Magnetization steps of spins 1/2 on a polyhedron of 1 triangle, 6 quadrilaterals, 3 pentagons and 1 hexagon

All 15 sites have spin s = 1/2. H = Σ J Sᵢ·Sⱼ over 24 bonds:
J = 1 on the path 1–2–…–15, 1–4, 1–14, 2–10, 3–9, 5–8, 6–15, 7–11, 9–11, 10–13, 12–15
Bound the lowest energy E(S) of each total spin. With M the total Sᶻ, which M are provably the ground state's in H − hM?

Bounds on E(S) are rounded outwards (lower ones down, upper ones up), and the largest ε is rounded up. Gaps, steps and percentages come from the printed numbers.

The polarized state has E(15/2) = 24×0.25 = 6. A magnon Σ uᵢS⁻ᵢ lowers this by ε if εuᵢ = Σⱼ J sⱼ(uᵢ − uⱼ). Here Σⱼ J sⱼ is 1.5 on {1…8,12,13,14,15} and 2 on {9,10,11}, which leads to ε(ε − 3/2)²(ε² − (5/2)ε + 5/4)(ε² − (9/2)ε + 19/4)(ε⁴ − 7ε³ + (33/2)ε² − (119/8)ε + 65/16)² = 0. The largest ε is the top root of ε⁴ − 7ε³ + (33/2)ε² − (119/8)ε + 65/16, just under 3.0192 (2-fold). Magnons are bosons whose hard cores and SᶻSᶻ repulsion (J > 0) only raise the energy, so E(15/2 − k) ≥ 6 − 3.0192k, and ε is the saturation field.

For S = 5/2, split H − 2M into solvable pieces, whose minima add up to a lower bound. S(A) sums the spins on the sites A, and a ⊗ b → c gives the sizes of two spins and of their sum. M′ is a piece's own M:
  S₁·S₁₄ − M′ is least at 1/2 ⊗ 1/2 → 0: −0.75 − 1×0 = −0.75; likewise S₄·S₅ and S₆·S₁₅
  S₂·S₁₀ − M′ is least at 1/2 ⊗ 1/2 → 0: −0.75 − 1×0 = −0.75; likewise S₃·S₉, S₇·S₁₁, S₈·S₉, S₁₀·S₁₃ and S₁₁·S₁₂
  0.5 S(9,10,11)² is least at spin 1/2: 0.5×0.75 = 0.375
  S(1,3)·S(2,4) − M′ is least at 1 ⊗ 1 → 0: −2 − 1×0 = −2; likewise S(5,7)·S(6,8) and S(12,14)·S(13,15)
The pieces' fields total 2×1 = 2 on every site. Subtract the squares' s(s+1) terms, 1.125. The sum is −3×0.75 − 6×0.75 + 0.375 − 3×2 − 1.125 = −13.5, so at M = S, E(S) ≥ −13.5 + 2S.

A moment bound minimizes ⟨H⟩ requiring only ⟨O†O⟩ ≥ 0 for spin polynomials O of a given degree, and that S² acts as S(S+1) in the moments used. From degree 2 it also uses two facts about a sector's lowest state: ⟨[H, Sᵢ·Sⱼ×Sₖ]⟩ = 0, and ⟨[O, [H, O]]⟩ ≥ 0 for O = Σ c Sᵢ·Sⱼ. At S = 5/2 the sizes are 21 (<0.1 s) and 735 (2 s) moments. Certified bounds on E(S), with the pieces retuned for each S:
S | multiplets | magnons ≥ | pieces ≥ | degree 1 ≥ | degree 2 ≥ | trial ≤
13/2 | 14 | 2.980 | 2.750 | −5.208 | 2.936 | 2.981
11/2 | 90 | −0.039 | −0.500 | −7.704 | −0.004 | 0.254
9/2 | 350 | −3.058 | −3.500 | −9.815 | −2.626 | −2.139
7/2 | 910 | −6.077 | −6.500 | −11.542 | −4.797 | −4.208
5/2 | 1638 | −9.096 | −8.500 | −12.884 | −6.460 | −5.737
3/2 | 2002 | −12.116 | −9.750 | −13.842 | −7.601 | −7.141
1/2 | 1430 | −15.135 | −9.750 | −14.417 | −8.193 | −7.885

Relative to the spectrum's width, about 6 + 7.885 = 13.885, the worst gaps to the trial energies are 52% for magnons (at S = 1/2), 20% for pieces (at S = 5/2), 59% for degree 1 (at S = 13/2) and 5.2% for degree 2 (at S = 5/2).

M = S is lowest wherever its trial energy − hS is below the lower bound − hS′ of every other spin S′. That proves these steps below saturation:
  M = 1/2 between h = 0 and −7.601 + 7.885 = 0.284
  M = 13/2 between h = 2.981 + 0.004 = 2.985 and 6 − 2.981 = 3.019
The widest of these, at 1/15 of the full M, spans 9.4% of the saturation field. The table leaves M = 3/2, 5/2, 7/2, 9/2 and 11/2 undecided.